Cluster expansion of a lattice gas on the stretched triangular lattice: how to share the energy among clusters

The infinite stretched triangular lattice consists of the integer points (x, y) with x + y even, with metric R² = x² + 5y². Each site has an occupation n = 0 or 1, and H = Σ V nᵢnⱼ + Σ W nᵢnⱼnₖ − Σ μ nᵢ, counting each pair once, with couplings labelled by symmetry class. W₁ acts on every image of the triangle (0,0), (2,0), (1,1) (2 per site). W₂ acts on every image of the triangle (−2,0), (0,0), (1,1) (4 per site).

class | R² | example | pairs per site
1 | 4 | (0,0) to (2,0) | 1
2 | 6 | (0,0) to (1,1) | 2
3 | 14 | (0,0) to (3,1) | 2

Bound the ground-state energy per site, E₀, for (V₁, V₂, V₃, W₁, W₂, μ) = (5, 3, 2, −1, 1, 27), (8, −4, −1, 3, 3, 43) and (5, 4, −1, −1, 1, 13).

Lower bounds given as decimals are rounded down. Gaps come from the printed bounds.

With spatial averages θ = ⟨n⟩, P = ⟨nᵢnⱼ⟩ and T = ⟨nᵢnⱼnₖ⟩, the energy per site is E = V₁P₁ + 2V₂P₂ + 2V₃P₃ + 2W₁T₁ + 4W₂T₂ − μθ. If a cluster's energy ε averages to E over its symmetry images, then E₀ ≥ min ε. Equal shares divide each coefficient by the number of such terms in the cluster. Optimized shares, from a linear program, move weight between terms that are congruent under the lattice's symmetries. Consistent marginals also allow differences of congruent products that are not in H, which average to zero too. Every bound is checked exactly on all states. The clusters need not be nested, and a site's letter also stands for its value.

sites | cluster | terms in θ, P₁, P₂, P₃, T₁, T₂ | states up to symmetry
4 | a (0,0), b (2,0), c (−1,1), d (1,1) | 4, 2, 3, 1, 2, 2 | 10
6 | a (1,−1), b (−2,0), c (0,0), d (2,0), e (4,0), f (1,1) | 6, 3, 4, 4, 2, 4 | 30
7 | a (0,0), b (2,0), c (−1,1), d (1,1), e (3,1), f (0,2), g (2,2) | 7, 4, 8, 4, 6, 8 | 48
10 | a (−2,0), b (0,0), c (2,0), d (−3,1), e (−1,1), f (1,1), g (3,1), k (−2,2), l (0,2), m (2,2) | 10, 7, 12, 8, 10, 16 | 312
11 | a (−2,0), b (0,0), c (2,0), d (−3,1), e (−1,1), f (1,1), g (3,1), k (5,1), l (−2,2), m (0,2), o (2,2) | 11, 8, 12, 10, 10, 18 | 1152

The 4-site cluster can be checked by hand. The table below lists its states up to symmetry, with their sums of the terms in θ, P₁, P₂, P₃, T₁, T₂, and their energies.
For (5, 3, 2, −1, 1, 27), equal shares for (θ, P₁, P₂, P₃, T₁, T₂) are (−27/4, 5/2, 2, 4, −1, 2), which gives ε₁ ≥ −59/4. Adding (29/20)(a + d) − (29/20)(b + c) − (9/10)(ac + bd) + (9/5)ad, which averages to 0, gives ε₁′ ≥ −62/5.
For (8, −4, −1, 3, 3, 43), equal shares are (−43/4, 4, −8/3, −2, 3, 6), which gives ε₂ ≥ −367/12. Adding (11/6)(a + d) − (11/6)(b + c), which averages to 0, gives ε₂′ ≥ −115/4.
For (5, 4, −1, −1, 1, 13), equal shares are (−13/4, 5/2, 8/3, −2, −1, 2), which gives ε₃ ≥ −17/2. Adding −(7/4)(a + d) + (7/4)(b + c) − (7/6)(ac + bd) + (7/3)ad, which averages to 0, gives ε₃′ ≥ −5.

abcd | sums of its terms | 4ε₁ | 10ε₁′ | 12ε₂ | 12ε₂′ | 12ε₃ | 2ε₃′
0000 | 0, 0, 0, 0, 0, 0 | 0 | 0 | 0 | 0 | 0 | 0
0001 | 1, 0, 0, 0, 0, 0 | −27 | −53 | −129 | −107 | −39 | −10
0010 | 1, 0, 0, 0, 0, 0 | −27 | −82 | −129 | −151 | −39 | −3
0011 | 2, 1, 0, 0, 0, 0 | −44 | −110 | −210 | −210 | −48 | −8
0101 | 2, 0, 1, 0, 0, 0 | −46 | −124 | −290 | −290 | −46 | −10
0110 | 2, 0, 0, 1, 0, 0 | −38 | −124 | −282 | −326 | −102 | −10
0111 | 3, 1, 1, 1, 0, 1 | −39 | −121 | −323 | −345 | −55 | −8
1001 | 2, 0, 1, 0, 0, 0 | −46 | −68 | −290 | −246 | −46 | −10
1011 | 3, 1, 2, 0, 1, 0 | −59 | −124 | −367 | −345 | −35 | −7
1111 | 4, 2, 3, 1, 2, 2 | −40 | −100 | −324 | −324 | 0 | 0

For (5, 3, 2, −1, 1, 27), take vacancies only where x ≡ 0, 1 mod 5 (5-site cell). Its moments (θ, P₁, P₂, P₃, T₁, T₂) are (3/5, 1/5, 2/5, 1/5, 1/5, 0), so E₀ ≤ −62/5. The table gives a lowest state of each cluster under equal shares, and its lower bounds. Gaps, in brackets, are relative to the ordering energy (a uniformly random configuration’s energy minus this one’s), −19/2 + 62/5 = 29/10. Consistent marginals gain nothing over optimized shares on these clusters.

sites | lowest state | equal | optimized
4 | 1011 | −59/4 (81%) | −62/5
6 | 110011 | −14 (55%) | −13 (21%)
7 | 1101011 | −607/42 (71%) | −62/5
10 | 1011011101 | −1021/70 (75%) | −62/5
11 | 11110001111 | −14.092 (58%) | −62/5

So E₀ = −62/5. On 4 sites equal shares pick 1011, which, averaged over the cluster's symmetries, gives ⟨b⟩ = 1/2 but ⟨a⟩ = 1, although these are congruent.

For (8, −4, −1, 3, 3, 43), take vacancies only at (0,0), with periods (4,0), (2,2) (4-site cell). Its moments are (3/4, 1/2, 1/2, 1/2, 1/4, 1/4), so E₀ ≤ −115/4. Gaps, in brackets, are relative to the ordering energy, −79/4 + 115/4 = 9. Consistent marginals gain nothing over optimized shares on these clusters.

sites | lowest state | equal | optimized
4 | 1011 | −367/12 (20%) | −115/4
6 | 101011 | −101/3 (55%) | −88/3 (6.5%)
7 | 1110111 | −230/7 (46%) | −115/4
10 | 1011011101 | −1129/35 (39%) | −115/4
11 | 11110101111 | −1073/33 (42%) | −115/4

So E₀ = −115/4.

For (5, 4, −1, −1, 1, 13), take particles only where x − y ≡ 0 mod 4 (2-site cell). Its moments are (1/2, 0, 1/4, 1/4, 0, 0), so E₀ ≤ −5. Gaps, in brackets, are relative to the ordering energy, −7/2 + 5 = 3/2. Consistent marginals gain nothing over optimized shares on these clusters.

sites | lowest state | equal | optimized
4 | 0110 | −17/2 (233%) | −5
6 | 110011 | −32/3 (378%) | −5
7 | 0110001 | −46/7 (105%) | −5
10 | 0101001010 | −31/5 (80%) | −5
11 | 01110001011 | −6.641 (109%) | −5

So E₀ = −5.

The linear programs for the two largest clusters took 0.1 s on 10 sites and 1 s on 11 sites.